Raising a lower bound a few Pauli strings at a time: 8 electrons in 7 orbitals of fulminic acid with its C–N–O angle at 160°

Fulminic acid (CHNO, SMILES C#[N+][O-]), with its C–N–O angle set to 160°. It lies in the xy plane. Bond lengths in Å: C–N 1.15; N–O 1.18. We keep 8 electrons in 7 delocalized RHF/6-31G* orbitals, named by their main parts, and freeze the other 14. Filled in the mean field: 1 = σ(C–N), 2 = π(C–N) + p(O), 3 = πz(C–N), 4 = π(C–N) − p(O). Empty: 5 = π*(C–N), 6 = πz*(C–N–O), 7 = σ*(C–N).

We keep only the states in which each of the orbital pairs (1, 7), (3, 6) and (4, 5) holds one up and one down electron. Orbital 2 stays full. Each electron is then a qubit, which is 0 in the first orbital of its pair and 1 in the second. Qubits 1, 2 and 3 are the pairs' up electrons, and 4, 5 and 6 their down electrons. Leaving out states can only raise the energy, so a lower bound for these qubits is not one for the whole active space. In Pauli strings, with rounded coefficients in millihartree and without its constant or any very small terms, H is defined as the average of this sum and its image under the exchange of qubits 1 ↔ 4, 2 ↔ 5 and 3 ↔ 6:
5 X1 − 1792 Z1 + 25 X2 − 450 Z2 + 53 X3 − 382 Z3 + 135 X1X2 − 7 X1Z2 − 28 Y1Y2 − 8 Z1X2 − 21 Z1Z2 + 93 X1X3 + 3 X1Z3 − 18 Y1Y3 − 6 Z1X3 − 12 Z1Z3 + 152 X1X4 − 25 X1Z4 + 17 Z1Z4 + 226 X1X5 + 2 X1Z5 − 26 Z1X5 + 13 Z1Z5 + 149 X1X6 + 21 X1Z6 − 20 Z1X6 + 7 Z1Z6 + 143 X2X3 + 3 X2Z3 − 2 Y2Y3 + 18 Z2X3 − 12 Z2Z3 + 143 X2X5 + 10 Z2Z5 + 163 X2X6 + 7 X2Z6 + 18 Z2X6 − 10 Z2Z6 + 113 X3X6 − 64 X3Z6 + 36 Z3Z6

E₀ is the lowest eigenvalue of this H. Its energy is linear in the moments, the expectation values of Pauli strings. As H is real, we can take the state to be real, so that strings with an odd number of Y's have moment zero. We also average the state over the exchange, so that a string and its image have the same moment. Minimizing ⟨H⟩ over all values of the moments that meet a chosen set of necessary conditions is a semidefinite program, and gives a lower bound (the moment or sum-of-squares hierarchy, or bootstrap).

The conditions that we impose are:
- Box bounds: every moment is within ±1.
- The square O†O has ⟨O†O⟩ ≥ 0 for every real combination O of the operators in a chosen basis, so that their moment matrix ⟨A†B⟩ is positive semidefinite. The basis can hold 1 and any string on one or two qubits, times i if it has an odd number of Y's. Products follow from X² = Y² = Z² = 1, XY = iZ, YZ = iX and ZX = iY. A moment enters the program when it first appears in H or in a condition, so a larger basis can bring new unknowns. So we test a candidate on the known part of its matrix, leaving out the operators whose products with it are new moments.

This H is small enough to diagonalize, so we do that first. To make a trial state, we take the main kets of the exact lowest state, and optimize and round their amplitudes. This trial state, which we don't normalize, gives an upper bound. Its kets give the qubits in order, with Z = 1 on 0 and Z = −1 on 1.
ψ = 100|000000⟩ − 12|010010⟩ − 11|001001⟩ − 6|001010⟩ − 6|010001⟩ − 4|011000⟩ − 4|100100⟩ − 4|010100⟩ − 4|100010⟩ − 4|000011⟩ − 3|001100⟩ − 3|100001⟩ + 3|011011⟩ − 2|110000⟩ − 2|000110⟩ − |101000⟩ + |110110⟩ + |011110⟩ − |000101⟩ + |011101⟩ + |110011⟩ + |101011⟩
Its energy is U ≈ −2664.734, and its correlation energy, counted from its first ket, is 69. By the gap we mean U minus the lower bound, and by a gain or loss a rise or fall of the lower bound. We also use E₀ to judge our progress and decide when to stop.

We start with these operators in the basis:
Basis: 1
The bound is then −4438.

At each step we look for single operators or small groups that would rule out the current minimizer, and shortlist them, mainly by cheap estimates that use ψ. We try each candidate by solving again, and keep the one that raises the bound most per operator. Those that we show or work through are picked afterwards: the winner, and a sample that favours large gains and violations. Choices are made before rounding, and ties or very near ties are broken arbitrarily. Gains, losses and computed bounds follow from the rounded gaps, so a very small gain or loss shows as zero. Moments, matrix entries, weights and other diagnostics are each rounded from unrounded values, so they can disagree in the last digits, or show as zero when small. Numbers are computed in floating point unless they are called proved. Proved bounds are rounded outwards, and the windows between them come from the printed numbers, as do percentages. By the minimizer we mean the optimal moments, taken near their analytic centre if they aren't unique.

In tables, O combines the new operators, and perhaps some already in the basis, so that its square has a negative average at the minimizer.

Steps 1 to 5, showing only what we keep:
step | gap | add | O | ⟨O†O⟩ | in ψ | gain
1 | 1773 | X1X5, X5X6 | X1X5 + X5X6 + 1 | −3.0 | 2.7 | 244
2 | 1529 | X4X5 | X4X5 + 0.9 X1X5 + 0.9 | −2.3 | 2.3 | 324
3 | 1205 | X2X5 | X2X5 + X5X6 + 1 | −2.9 | 2.2 | 155
4 | 1050 | iY1X5 | X1X5 + 0.7 iY1X5 − 0.7 X2X5 | −0.79 | 0.62 | 224
5 | 826 | iY2X5 | iY2X5 − 0.7 iY1X5 + 0.7 X2X5 | −0.82 | 0.56 | 111

The dual solution is a certificate: it writes ⟨H⟩ as the bound plus nonnegative terms, such as weighted squares. A term's slack is its value in ψ, so the slacks add up to the gap and show where the bound, or ψ, falls short. In a tight certificate, an operator's square can therefore have a large weight only if the operator nearly annihilates ψ. A certificate's split into squares isn't unique, so squares that we quote in different places can come from different splits.

Step 6. The gap is 715. We try 29 candidates, and show 7.
(a) The minimizer has ⟨X2X3⟩ = −0.85 (−0.05 in ψ; coefficient 143 in ⟨H⟩, counting every term with this moment), ⟨X3X6⟩ = −1 (−0.21 in ψ; coefficient 113 in ⟨H⟩), ⟨Z2⟩ = 1.00 and ⟨X2X6⟩ = 0.00. For O = X2X5 + X3X5 + 0.7 iY2X5 + 0.7 X5X6,
⟨O†O⟩ = 2.98 + 2⟨X2X3⟩ − 1.4⟨Z2⟩ + 1.4⟨X2X6⟩ + 1.4⟨X3X6⟩ = 2.98 − 1.70 − 1.40 + 0.00 − 1.40 = −1.52, against 1.1 in ψ.
Adding X3X5 would constrain ⟨X3X6⟩, whose box-bound term has slack 89. It gains 132.
(b) The minimizer has ⟨Z3⟩ = 1. For O = Z6 − 0.8 X5X6 − 1.3,
⟨O†O⟩ = 3.33 − 2.6⟨Z3⟩ + 2.08⟨X2X3⟩ = 3.33 − 2.60 − 1.77 = −1.04, against 0.72 in ψ.
Adding Z6 would bring in the new moments ⟨X1X2Z3⟩, ⟨X1X5Z6⟩ and ⟨X2Z3X5⟩, and constrain ⟨Z3⟩, whose box-bound term has slack 14. It gains 46.
Gains from other candidates: iY1 → 50; Z3 and Z3Z6 → 93; X5 → 67; Z1X5 → 67; X3X6 → 26.
We keep X3X5.

Step 7. The gap is 583. We try 29 candidates, and show 8.
The off-diagonal moments that lower the minimizer's energy most, relative to ψ, are ⟨X3X6⟩ = −1 (−0.21 in ψ; coefficient 113 in ⟨H⟩), ⟨X3Z6⟩ = 1 (0.00 in ψ; coefficient −64 in ⟨H⟩), ⟨X3⟩ = −1 (0.00 in ψ; coefficient 53 in ⟨H⟩) and ⟨Z1X5⟩ = 1 (0.00 in ψ; coefficient −26 in ⟨H⟩).
The minimizer has ⟨Z2X3⟩ = −1 (0.00 in ψ; coefficient 18 in ⟨H⟩), ⟨Z2X6⟩ = −1 (0.00 in ψ; coefficient 18 in ⟨H⟩) and ⟨X3X6⟩ = −1 (−0.21 in ψ; coefficient 113 in ⟨H⟩). For O = Z2X5 + X3X5 + X5X6,
⟨O†O⟩ = 3 + 2⟨Z2X3⟩ + 2⟨Z2X6⟩ + 2⟨X3X6⟩ = 3.00 − 2.00 − 2.00 − 2.00 = −3.00, against 2.6 in ψ.
Adding Z2X5 would bring in the new moment ⟨X2Z5⟩, and constrain ⟨X2⟩, ⟨Z2X3⟩, ⟨Z2X6⟩, ⟨X1Z2⟩ and ⟨X1Z5⟩, whose box-bound terms have slack 25 + 18 + 18 + 7 + 2 = 70. It gains 62.
Other candidates:
add | O | ⟨O†O⟩ | in ψ | gain
X5 | X5 + X3X5 + X5X6 | −3.0 | 2.6 | 79
Z1X4 | Z1X4 − 0.7 X4X5 − 0.7 | −0.84 | 2.0 | 15
iX1Y5 | X1X5 + iX1Y5 + iY1X5 | −2.9 | 1.0 | 24
Z1X5 | Z1X5 − X3X5 − X5X6 | −3.0 | 2.6 | 52
iY3X5 | iY3X5 − 0.6 iY1X5 − 0.6 iY2X5 + 0.6 X3X5 | −1.5 | 0.79 | 103
Z4X5 | X3X5 − Z4X5 + X5X6 | −3.0 | 2.6 | 67
X5Z6 | X5Z6 + 0.6 X1X5 + 0.6 X2X5 + 0.7 | −1.9 | 1.9 | 75
We keep iY3X5. To see why iY3X5 and X3X5 go together, note that iY3X5|000000⟩ = −X3X5|000000⟩. So this ket of ψ is annihilated by iY3X5 + X3X5. Its square averages to 0.075 in ψ, against 1.0 for iY3X5 alone. The new certificate has iY3X5 in the square of X3X5 + 0.96 iY3X5 + 0.25 X5X6 − 0.05 iY1X5 + …, with weight 199, and its cross terms with iY3X5 supply all of the coefficient −18 of ⟨Y1Y3⟩ in ⟨H⟩.

Step 8. The gap is 480. We try 29 candidates, and show 9.
Terms with most slack, taking at most one from each block: 36(1 + ⟨Z3Z6⟩) has 71; 64(1 − ⟨X3Z6⟩) has 64; 53(1 + ⟨X3⟩) has 53.
The minimizer has ⟨Z1X2⟩ = 1 (0.00 in ψ; coefficient −8 in ⟨H⟩), ⟨Z1X5⟩ = 1 (0.00 in ψ; coefficient −26 in ⟨H⟩), ⟨Z1X6⟩ = 1 (0.00 in ψ; coefficient −20 in ⟨H⟩), ⟨X2X3⟩ = −0.05, ⟨X2X5⟩ = −0.25 and ⟨X2X6⟩ = −0.10. For O = Z4X5 − 0.6 X2X5 − 0.6 X3X5 − 0.7,
⟨O†O⟩ = 2.21 − 1.2⟨Z1X5⟩ − 1.2⟨Z1X6⟩ − 1.4⟨Z1X2⟩ + 0.72⟨X2X3⟩ + 0.84⟨X2X5⟩ + 0.84⟨X2X6⟩ = 2.21 (diagonal) − 4.13 (cross terms) = −1.92, against 1.9 in ψ.
Adding Z4X5 would constrain ⟨Z1X5⟩, ⟨X1Z4⟩, ⟨Z1X6⟩, ⟨Z1X2⟩ and ⟨Z1X3⟩, whose box-bound terms have slack 26 + 25 + 20 + 8 + 6 = 85. It gains 80.
Other candidates:
add | O | ⟨O†O⟩ | in ψ | gain
X3, iY3, X3Z6 | X3 + iY3 − X3Z6 | −2.8 | 1.1 | 160
X3, X3Z6, iY3Z6 | X3 − X3Z6 − iY3Z6 | −2.8 | 1.1 | 168
X5 | X5 + 0.6 X2X5 + 0.6 X3X5 + 0.7 | −1.9 | 1.9 | 81
iY5 | iY5 − 0.6 X1X5 − 0.6 X3X5 − 0.6 X5X6 | −1.7 | 1.9 | 29
Z1X5 | Z1X5 − 0.6 X2X5 − 0.6 X3X5 − 0.7 | −1.9 | 1.9 | 53
Z3X5 | Z3X5 + 0.6 X1X5 + 0.6 X2X5 + 0.6 | −1.8 | 1.9 | 72
iZ3Y5 | iY3X5 + 0.7 X3X5 − 0.7 iZ3Y5 | −0.76 | 0.63 | 13
X5Z6 | X5Z6 + 0.6 X1X5 + 0.6 X2X5 + 0.6 | −1.8 | 1.9 | 88
We keep X5Z6.

Step 9. The gap is 392. We try 29 candidates, and show 9.
Off the diagonal, the energy is lowered most by ⟨X3⟩ = −1 (0.00 in ψ; coefficient 53 in ⟨H⟩), ⟨Z1X5⟩ = 1 (0.00 in ψ; coefficient −26 in ⟨H⟩), ⟨X2⟩ = −1 (0.00 in ψ; coefficient 25 in ⟨H⟩) and ⟨X1Z4⟩ = 1 (0.00 in ψ; coefficient −25 in ⟨H⟩).
The minimizer has ⟨Z1Z4⟩ = −1 (0.99 in ψ), ⟨X2⟩ = −1 (0.00 in ψ; coefficient 25 in ⟨H⟩), ⟨Z1X2⟩ = 1 (0.00 in ψ; coefficient −8 in ⟨H⟩), ⟨Z1⟩ = 0.99 and ⟨Z1X5⟩ = 1. For O = X1 + iY1 − X1Z4 + X1X5,
⟨O†O⟩ = 4 − 4⟨Z1⟩ + 2⟨X2⟩ + 2⟨Z1Z4⟩ − 2⟨Z1X5⟩ − 2⟨Z1X2⟩ = 4.00 − 3.96 − 2.00 − 2.00 − 2.00 − 2.00 = −7.96, against 2.0 in ψ.
Adding X1, iY1 and X1Z4 would bring in 12 new moments, and constrain ⟨Z1Z4⟩, ⟨Z1X5⟩, ⟨X2⟩, ⟨X1Z4⟩ and 2 more, whose box-bound terms have slack 34 + 26 + 25 + 25 + 13 = 123. They gain 109, and separately they gain 51, 50 and 7.
Other candidates:
add | O | ⟨O†O⟩ | in ψ | gain
X5 | X5 + 0.6 X2X5 + 0.6 X3X5 + 0.7 | −1.9 | 1.9 | 89
X5, Z1X5, Z4X5 | X5 − Z1X5 − Z4X5 + 1 | −8.0 | 2.0 | 221
X6 | X6 + 0.7 X5X6 + 0.7 | −0.83 | 1.9 | 23
Z1X6 | Z1X6 − 0.7 X5X6 − 0.7 | −0.83 | 1.9 | 16
X2Z4 | X2Z4 − 0.8 X2X5 − 0.8 | −1.2 | 2.0 | 8
Y2Y5 | X2X5 + iY2X5 − Y2Y5 | −2.8 | 1.1 | 18
Z4X5 | Z4X5 − X5Z6 − 1 | −2.9 | 1.1 | 80
Y5Y6 | Y5Y6 + 0.7 X5X6 + 0.7 X5Z6 | −0.82 | 0.68 | 11
We keep X5. Note that X5|000000⟩ = X5Z6|000000⟩. So this ket of ψ is annihilated by X5 − X5Z6. Its square averages to 0.075 in ψ, against 1.0 for X5 alone. The new certificate has X5 in the square of X3X5 + 0.9 iY3X5 − 0.56 X5Z6 + 0.49 X5 + 0.3 X5X6 + …, with weight 41, and its cross terms with X5 supply all of the coefficient 53 of ⟨X3⟩ in ⟨H⟩.

Step 10. The gap is 303. We try 29 candidates, and show 10.
(a) The minimizer has ⟨Z1Z5⟩ = −1 (0.95 in ψ), ⟨Z1⟩ = 0.99 and ⟨Z2⟩ = 0.95. For O = X1X5 + iY1X5 − Y1Y5,
⟨O†O⟩ = 3 − 2⟨Z1⟩ + 2⟨Z1Z5⟩ − 2⟨Z2⟩ = 3.00 − 1.98 − 2.00 − 1.90 = −2.88, against 1.0 in ψ.
Adding Y1Y5 would bring in the new moments ⟨Y1Y5⟩, ⟨Y1Y2Z5⟩ and ⟨Y1Y3Z5⟩, and constrain ⟨Z1Z5⟩, whose box-bound term has slack 25. It gains 25.
(b) The minimizer has ⟨Z1Z6⟩ = −1 (0.96 in ψ) and ⟨Z3⟩ = 0.95. For O = X5 − Z1X5 − X5Z6,
⟨O†O⟩ = 3 − 2⟨Z1⟩ − 2⟨Z3⟩ + 2⟨Z1Z6⟩ = 3.00 − 1.98 − 1.90 − 2.00 = −2.88, against 1.0 in ψ.
Adding Z1X5 would constrain ⟨Z1X5⟩, ⟨X1Z4⟩, ⟨Z1X6⟩, ⟨Z1Z6⟩ and 2 more, whose box-bound terms have slack 26 + 25 + 20 + 14 + 14 = 99. It gains 97.
Gains from other candidates: Z1 → 23; Z3 and Z6 → 63; Z1X2 → 8; Z1X6 → 14; Z2X5 → 43; iZ3Y5 → 17; iZ3Y5 and iY5Z6 → 35; Z4X5 → 84.
We keep Z1X5.

Step 11. The gap is 205.8. We try 29 candidates, and show 8.
Terms with most slack: 36(1 + ⟨Z3Z6⟩) has 71; 17(1 + ⟨Z1Z4⟩) has 34; 13(1 + ⟨Z1Z5⟩) has 25.
(a) The minimizer has ⟨Z1Z5⟩ = −1 (0.95 in ψ), ⟨Z1⟩ = 0.99 and ⟨Z2⟩ = 0.95. For O = X5 + iY5 − Z1X5,
⟨O†O⟩ = 3 − 2⟨Z2⟩ − 2⟨Z1⟩ + 2⟨Z1Z5⟩ = 3.00 − 1.90 − 1.98 − 2.00 = −2.88, against 1.0 in ψ.
Adding iY5 would bring in the new moment ⟨X2Z5⟩, and constrain ⟨Z1Z5⟩, ⟨Z2X3⟩, ⟨Z2X6⟩, ⟨X1Z2⟩ and 2 more, whose box-bound terms have slack 25 + 18 + 18 + 7 + 3 = 71. It gains 67.6.
(b) The minimizer has ⟨Z1Z4⟩ = −1 (0.99 in ψ). For O = X5 − Z1X5 − Z4X5,
⟨O†O⟩ = 3 − 4⟨Z1⟩ + 2⟨Z1Z4⟩ = 3.00 − 3.96 − 2.00 = −2.96, against 1.0 in ψ.
Adding Z4X5 would constrain ⟨Z1Z4⟩ and ⟨Z1Z3⟩, whose box-bound terms have slack 34 + 1 = 35. It gains 34.6.
Gains from other candidates: Z3 and Z6 → 62.8; Z5 → 1.3; Z6 → 0.9; Z1Z3 and Z1Z6 → 23.2; Z2X5 → 44.5; Z2Z5 → 1.4.
We keep iY5. Note that iY5|000000⟩ = −X5|000000⟩. So this ket of ψ is annihilated by iY5 + X5. Its square averages to 0.088 in ψ, against 1.0 for iY5 alone. The new certificate has iY5 in the square of iY5 + 0.99 X5 − 0.34 X3X5 − 0.34 X5X6 + …, with weight 26, and its cross terms with iY5 supply all of the coefficient 18 of ⟨Z2X6⟩ in ⟨H⟩.

Step 12. The gap is 138.2. We try 29 candidates, and show 7.
Terms with most slack: 36(1 + ⟨Z3Z6⟩) has 71; 17(1 + ⟨Z1Z4⟩) has 34.
Off the diagonal, the energy is lowered most by ⟨X2X6⟩ = −0.14 (−0.10 in ψ; coefficient 163 in ⟨H⟩), ⟨X2X5⟩ = −0.27 (−0.23 in ψ; coefficient 143 in ⟨H⟩) and ⟨X3Z6⟩ = 0.08 (0.00 in ψ; coefficient −64 in ⟨H⟩).
add | O | ⟨O†O⟩ | in ψ | gain
Z3X5 | Z1X5 − Z3X5 − X5Z6 | −2.9 | 1.1 | 68.5
Z3Z5 | Z3Z5 − 0.9 X5Z6 − 0.8 iY5 − 1.1 | −0.58 | 0.26 | 2.0
iY4X5 | X4X5 + 0.9 iY4X5 + 0.7 iY5 + 0.6 Z1X5 | −0.17 | 0.075 | 0.8
Z4X5 | X5 − Z1X5 − Z4X5 | −3.0 | 1.0 | 36.1
Z4Z5 | Z4Z5 − X5Z6 + 0.8 Z1X5 − 1.1 | −0.56 | 0.23 | 2.9
iY5X6 | X5 + iY5 − X5X6 − iY5X6 | −1.0 | 0.18 | 2.4
Z5Z6 | X5Z6 − 0.9 Z1X5 − 0.8 Z5Z6 + 0.9 | −0.31 | 0.20 | 1.4
We keep Z3X5. Note that Z3X5|000000⟩ = X5|000000⟩. So this ket of ψ is annihilated by Z3X5 − X5. Its square averages to 0.075 in ψ, against 1.0 for Z3X5 alone. The new certificate has Z3X5 in the square of X3X5 + 0.98 iY3X5 + 0.91 X5 − 0.75 Z3X5 + 0.33 X5X6 + …, with weight 34, and its cross terms with Z3X5 supply −17 of the coefficient −64 of ⟨X3Z6⟩ in ⟨H⟩.

Step 13. The gap is 69.7. We try 30 candidates, and show 7.
Terms with most slack: 17(1 + ⟨Z1Z4⟩) has 34; 10(1 + ⟨Z2Z5⟩) has 20.
(a) The minimizer has ⟨Z2Z5⟩ = −1 (0.97 in ψ), ⟨Z1Z2⟩ = 1 and ⟨Z1Z5⟩ = 0.90. For O = iY5 + Z1X5 − Z2X5,
⟨O†O⟩ = 3 − 2⟨Z1Z5⟩ + 2⟨Z2Z5⟩ − 2⟨Z1Z2⟩ = 3.00 − 1.80 − 2.00 − 2.00 = −2.80, against 1.1 in ψ.
Adding Z2X5 would constrain ⟨Z2Z5⟩ and ⟨Z1Z2⟩, whose box-bound terms have slack 20 + 1 = 21. It gains 22.6.
(b) The minimizer has ⟨Z1Z4⟩ = −1 (0.99 in ψ) and ⟨Z1⟩ = 0.99. For O = X5 − Z1X5 − Z4X5,
⟨O†O⟩ = 3 − 4⟨Z1⟩ + 2⟨Z1Z4⟩ = 3.00 − 3.96 − 2.00 = −2.96, against 1.0 in ψ.
Adding Z4X5 would constrain ⟨Z1Z4⟩ and ⟨Z1Z2⟩, whose box-bound terms have slack 34 + 1 = 35. It gains 35.4.
Gains from other candidates: Z1, Z4 and Z1Z4 → 33.7; iZ1Y5 and iZ4Y5 → 34.6; Z1Z5, Z2Z5 and Z4Z5 → 51.7; Y2Y5 → 17.8; iY4X5 → 0.7.
We keep Z4X5. Note that Z4X5|000000⟩ = X5|000000⟩. So this ket of ψ is annihilated by Z4X5 − X5. Its square averages to 0.019 in ψ, against 1.0 for Z4X5 alone. The new certificate has Z4X5 in the square of X5 − 0.94 Z4X5 + 0.51 X2X5 + 0.48 X3X5 + …, with weight 33.

Step 14. The gap is 34.3. We try 29 candidates, and show 8.
Terms with most slack: 10(1 + ⟨Z2Z5⟩) has 20; the square of X3X5 + 0.93 iY3X5 + 0.45 X5X6 − 0.42 iY5 + … with weight 70 has 7.
(a) The minimizer has ⟨Z2X3⟩ = −0.235 (0.00 in ψ; coefficient 18 in ⟨H⟩), ⟨Z1Z2⟩ = 0.952, ⟨Z1X3⟩ = 0.021 and ⟨X2X5⟩ = −0.256. For O = iY5 + 0.9 Z4X5 + 0.3 X2Z5 − 0.3 X5X6,
⟨O†O⟩ = 1.99 − 1.8⟨Z1Z2⟩ + 0.6⟨X2X5⟩ + 0.6⟨Z2X3⟩ − 0.54⟨Z1X3⟩ = 1.990 − 1.714 − 0.154 − 0.141 − 0.011 = −0.030, against 0.15 in ψ.
Adding X2Z5 would bring in the new moments ⟨Y1X2Y5⟩ and ⟨X2Y3Y5⟩. It gains 1.8.
(b) The minimizer has ⟨Z2Z5⟩ = −1 (0.97 in ψ) and ⟨Z2⟩ = 0.95. For O = X5 + iY5 − Z2X5,
⟨O†O⟩ = 3 − 4⟨Z2⟩ + 2⟨Z2Z5⟩ = 3.00 − 3.80 − 2.00 = −2.80, against 1.1 in ψ.
Adding Z2X5 would constrain ⟨Z2Z5⟩, whose box-bound term has slack 19.7. It gains 21.2.
Gains from other candidates: Z2 and Z5 → 19.7; Z2, Z5 and Z2Z5 → 20.6; iX2Y5 → 19.4; Y2Y5 → 18.0; iY4X5 → 0.7; Y4Y5 → 0.7.
We keep Z2X5.

If a square averages to −v at the minimizer, forcing it up to zero should raise the bound by about kv²/2, where k is its stiffness. A new operator often gains more than that, since it allows other squares too. One extra solve gives the stiffness of every square: 1/k = gᵀ(∇²Φ)⁻¹g, where g is the gradient of that average with respect to the independent moments, and Φ = −μ Σ log det is the interior-point solver's barrier, summed over the blocks and scalar inequalities, at the central path's point with μ = gap/200. These estimates can be a poor guide, so we leave them out at steps where box bounds account for much of the gap, and out of a step's table, or its set of worked examples, if that has an estimate far above the gap.

Step 15. The gap is 13.11. We try 30 candidates, and show 8.
Terms with most slack: the square of X3X5 + 0.93 iY3X5 + 0.72 X5 − 0.48 Z3X5 + … with weight 84 has 5.6.
(a) The minimizer has ⟨Z2Z5⟩ = 0.78 (0.97 in ψ), ⟨Z2⟩ = 0.944 and ⟨X2X5⟩ = −0.26. For O = X2X5 + 0.5 iX2Y5 + 0.5 iY2X5 + 0.3,
⟨O†O⟩ = 1.59 − 2⟨Z2⟩ + 0.6⟨X2X5⟩ + 0.5⟨Z2Z5⟩ = 1.590 − 1.888 − 0.156 + 0.390 = −0.064, against 0.028 in ψ.
Adding iX2Y5 would bring in 8 new moments, and give the enlarged matrix the lowest eigenvalue −0.045, whose eigenvector's square has stiffness 4100, which suggests a gain of 4.2. It gains 1.85.
(b) The minimizer has ⟨Z2Z3⟩ = 0.999 (0.93 in ψ). For O = Z2Z3 − 0.3 X2X5 − 1,
⟨O†O⟩ = 2.09 − 2⟨Z2Z3⟩ + 0.6⟨X2X5⟩ = 2.090 − 1.998 − 0.156 = −0.064, against 0.10 in ψ.
Adding Z2Z3 would bring in 9 new moments, and give eigenvalue −0.040 and stiffness 400, so we expect 0.32. It gains 0.29.
Gains from other candidates: X2 → 1.68; iZ1Y5 → 1.78; X2X3, Y2Y3 and Z2Z3 → 0.74; Y2Y5 → 0.23; iZ2Y5 → 1.44; iZ3Y5 → 0.91.
We keep iX2Y5. The new certificate has iX2Y5 in the square of X2X5 + 0.57 iY2X5 + 0.43 iX2Y5 + 0.23 + …, with weight 33.

Step 16. The gap is 11.26. We try 33 candidates, and show 9.
add | lowest eigenvector of the enlarged matrix | eigenvalue −v | eigenvector's square in ψ | k | kv²/2 | gain
Z2 | 0.5 Z2 + 0.5 X3X5 + 0.4 iY3X5 − 0.4 + … | −0.10 | 0.018 | 350 | 1.8 | 0.87
iY4, X4Z5 | 0.6 Z4X5 + 0.4 iY5 − 0.4 X4Z5 − 0.4 iY4 + … | −0.023 | 0.0072 | 4300 | 1.1 | 1.46
Z5 | 0.6 iX2Y5 + 0.5 Z5 + 0.4 X2X5 − 0.4 + … | −0.016 | 0.024 | 3300 | 0.42 | 0.78
iY6, Z5X6 | 0.5 iY5 + 0.5 X5Z6 − 0.5 iY6 − 0.5 Z5X6 + … | −0.064 | 0.0092 | 520 | 1.1 | 1.46
iX2Y3, iY2X3, iY2X6 | 0.6 iY2X3 − 0.5 X2X5 − 0.5 iX2Y3 − 0.4 iY2X5 + … | −0.11 | 0.023 | 110 | 0.67 | 1.16
Z2X3 | 0.7 X5 + 0.5 iY5 − 0.5 Z3X5 + 0.2 Z2X3 + … | −0.049 | 0.037 | 270 | 0.32 | 0.34
Z2Z3 | 0.6 Z2Z3 + 0.5 iY3X5 + 0.3 X3X5 − 0.5 + … | −0.073 | 0.043 | 90 | 0.24 | 0.18
Z4X6, Z5X6 | 0.6 X5Z6 − 0.5 Z5X6 + 0.5 Z4X6 − 0.3 Z4X5 + … | −0.024 | 0.018 | 2600 | 0.75 | 0.88
iY5X6 | 0.6 X2X5 − 0.5 iY5X6 − 0.5 X5X6 + 0.5 iX2Y5 + … | −0.15 | 0.024 | 36 | 0.41 | 0.26
We keep Z2.

Step 17. The gap is 10.39. We try 32 candidates, and show 10.
add | eigenvector | −v | in ψ | k | kv²/2 | gain
X4, X4Z5 | 0.6 Z4X5 − 0.6 X5 + 0.3 iY5 − 0.3 X4Z5 + … | −0.0088 | 0.0055 | 34000 | 1.3 | 0.79
iY4 | 0.6 iY5 + 0.6 Z2X5 + 0.5 X5Z6 − 0.04 iY4 + … | −0.0019 | 0.033 | 700 | <0.01 | 0.03
iY4, X4Z5 | 0.6 Z4X5 + 0.4 iY5 − 0.4 X4Z5 − 0.4 iY4 + … | −0.021 | 0.0075 | 4800 | 1.1 | 1.24
Z5 | 0.5 Z5 − 0.5 iY2X5 − 0.3 Z2 + 0.3 iX2Y5 + … | −0.045 | 0.0072 | 640 | 0.65 | 0.30
iY1Z2 | 0.9 Z1X5 − 0.4 Z3X5 − 0.3 X5 + 0.07 iY1Z2 + … | −0.0052 | 0.021 | 9100 | 0.12 | 0.37
Z2X3 | 0.5 Z2X5 + 0.5 iY5 − 0.5 Z3X5 + 0.1 Z2X3 + … | −0.013 | 0.026 | 1200 | 0.10 | 0.12
iZ2Y3 | 0.7 Z3X5 − 0.5 Z1X5 + 0.4 X5Z6 + 0.08 iZ2Y3 + … | −0.0069 | 0.068 | 12000 | 0.29 | 0.33
Z2Z5 | 0.6 iY2X5 + 0.5 Z2 − 0.5 Z2Z5 + 0.4 X2X5 + … | −0.034 | 0.0027 | 1400 | 0.81 | 0.32
iZ3Y5 | 0.5 Z3X5 + 0.5 iZ3Y5 − 0.5 X5 − 0.5 iY5 + … | −0.050 | 0.018 | 620 | 0.78 | 0.45
Y5Y6 | 0.7 X5X6 + 0.6 Y5Y6 − 0.2 iX2Y5 + 0.2 X3X5 + … | −0.021 | 0.036 | 960 | 0.21 | 0.26
We keep iY4 and X4Z5. The new certificate has iY4 in the square of X5 − 0.79 Z4X5 + 0.29 X4Z5 + 0.26 iY4 − 0.08 iY5 + …, with weight 112, and its cross terms with iY4 supply −4.8 of the coefficient −28 of ⟨Y1Y2⟩ in ⟨H⟩.

Step 18. The gap is 9.15. We try 29 candidates, and show 4.
Gains from some candidates: Z5 → 0.24; iY2X3 and iY2X6 → 0.22; iZ2Y3 → 0.23; Y2Y5 → 0.28.
A larger group can help where its members can't. So when progress is slow, we may also add many of a block's operators at once, and repeatedly drop those that the certificate needs least. Of the groups along the way that are small enough for one step (never over 14) and keep over 15% of the gain that the pruning starts with, we take the one that gains most per operator. Blocks that lack fewer than four operators are left out. A dash means that the operators added gain too little to be worth pruning, or that pruning left no such group. The pruning starts from only 40 of the missing operators.
missing operators | gain from all | group left by pruning | its gain | per operator
134 | 7.92 | Z3, Z6, iX2Y3, iY2X3, iY2X6 | 2.56 | 0.51
We keep Z3, Z6, iX2Y3, iY2X3 and iY2X6.

With 24 operators added, the bound is −2671.32 and the gap is 6.59. We stop here to keep the program small.

Putting every allowed operator into the basis would leave a gap of 1.231.

The sum-of-squares certificate for the conditions that we chose, rounded to rational numbers and verified in exact arithmetic, proves E₀ ≥ −2671.33. These are some of its main squares:
weight | operator | slack
853 | X1X5 + 0.99 iY1X5 + 0.09 X4X5 + 0.1 + … | 0.7
225 | X2X5 + 0.9 iY2X5 + 0.25 X3X5 + 0.17 X5X6 + … | 0.4
119 | X3X5 + 0.95 iY3X5 + 0.31 X5X6 + 0.3 X5 + … | 3.1
47 | X5 − 0.84 Z4X5 + 0.3 X4Z5 − 0.28 Z2X5 + … | 0.5
16 | Z3 + 0.96 iY2X3 + 0.86 Z6 − 1.98 + … | 1.8
4.6 | Z2 − 0.24 iY5 + 0.23 iX2Y3 − 0.75 + … | 0.1

With the trial state, we have proved −2671.33 ≤ E₀ ≤ −2664.73, a window of 6.60, or 10% of ψ's correlation energy. Our earlier diagonalization gave E₀ ≈ −2665.97, so the lower bound is off by 5.36 and the upper by 1.24.